A spin-1 Coulomb problem with Weyl spin–orbit coupling, in a Zeeman field

In effective atomic units, H = ½p² + 0.2S·p − ½S_z − 1/r, with spin-1 matrices S. Enclose E, the second level with J_z = L_z + S_z = 1, in the 3D continuum.

Bounds are rounded outwards (lower ones down, upper ones up), and each ε up to which W ≥ 0 is proved is rounded down. Gaps and percentages come from the printed numbers.

Without the attraction, H₀ has the lowest band ½p² − √((0.2p_x)² + (0.2p_y)² + (0.2p_z − 0.5)²). At its minimum the spin lies along the field, and the energy is E₀ = −0.2²/2 − 0.5 = −0.52.

Giving 0.355p² to the attraction puts its second level in this sector, n = 2, at −0.125/0.71. Then the band of H₀ − 0.355p² starts at −0.2²/0.58 − 0.5 = −33/58. Together, E ≥ −0.7451.

To prove E ≥ ε, show that H − ε has at most one negative eigenvalue. For a share t of the kinetic energy, write H − ε = [t(p² + λ²)/2 − 1/r] + W. The bracket is diagonal in the Sturmians, which are Coulomb functions with the common exponent λ and ⟨1/r⟩ = 1, here times i^ℓ. Its entries are tλn − 1, with n = radial nodes + ℓ + 1, so only the first few are negative. If W ≥ 0, then W ≥ WP(PWP)⁻¹PW for any projector P (Aronszajn), and with P on a few Sturmians that leaves a finite matrix.

Now P takes all Sturmians with n ≤ N. The upper bound is Rayleigh–Ritz's in the same shells, with its own λ, and both are checked in interval arithmetic.
N | functions | λ | t | lower | upper | gap/binding | seconds, given λ
2 | 4 | 0.6 | 0.67 | −0.684 | −0.625 | 0.46 | 0.009
3 | 10 | 0.6 | 0.59 | −0.6551 | −0.6452 | 0.077 | 0.009
5 | 31 | 0.6 | 0.57 | −0.649194 | −0.649108 | 6.7e-4 | 0.01
7 | 64 | 0.6 | 0.57 | −0.64915028 | −0.64914908 | 9.3e-6 | 0.02
10 | 136 | 0.8 | 0.36 | −0.6491494568 | −0.6491494493 | 5.8e-8 | 0.03
The binding energy obeys 0.1291494493 ≤ E₀ − E ≤ 0.1291494568, and relative gaps use its lower end. The earlier lower bound falls short of the best upper one by 74% (shared kinetic energy).

Keeping only the lowest angular momenta, at N = 5 and the same λ, with t searched afresh:
max ℓ | its weight in ψ at N = 10 (uncertified) | lower | upper
0 | 0.4696 | −0.78 | −0.624
1 | 0.4305 | −0.671 | −0.6466
2 | 0.0900 | −0.6530 | −0.64874
3 | 0.0093 | −0.64932 | −0.64904

At N = 5 and λ = 0.6, a small t leaves more Sturmians with tλn < 1, and a large t makes W ≥ 0 fail sooner:
t | 1/(tλ) | W ≥ 0 is proved up to ε = | lower
0.06 | 27.8 | −0.5321 | none found
0.1 | 16.7 | −0.5403 | none found
0.3 | 5.56 | −0.5826 | −0.6514
0.57 | 2.92 | −0.64912 | −0.649194
0.78 | 2.14 | −0.7314 | −0.7314

The best Ritz function's moments (uncertified) are ⟨1/r⟩ ≈ 0.256, ⟨r⟩ ≈ 5.78, ⟨S·p⟩ ≈ −0.241 and ⟨S_z⟩ ≈ 0.994.

Other levels, bounded the same way:
sector | level | lower | upper | level − E ≥ | ≤
J_z = 0 | 1 | −0.66955 | −0.66954 | −0.02041 | −0.02039
J_z = 2 | 1 | −0.65122 | −0.65120 | −0.00208 | −0.00205
J_z = −1 | 1 | −0.57990 | −0.57989 | 0.06924 | 0.06926
J_z = 1 | 1 | −1.03022 | −1.03021 | −0.38108 | −0.38106

Varying a factor on the coupling:
factor | E₀ | binding at least | at most
0.3 | −0.5018 | 0.12537 | 0.12538
0.7 | −0.5098 | 0.12703 | 0.12704
1 | −0.52 | 0.12914 | 0.12915
1.4 | −0.5392 | 0.13310 | 0.13311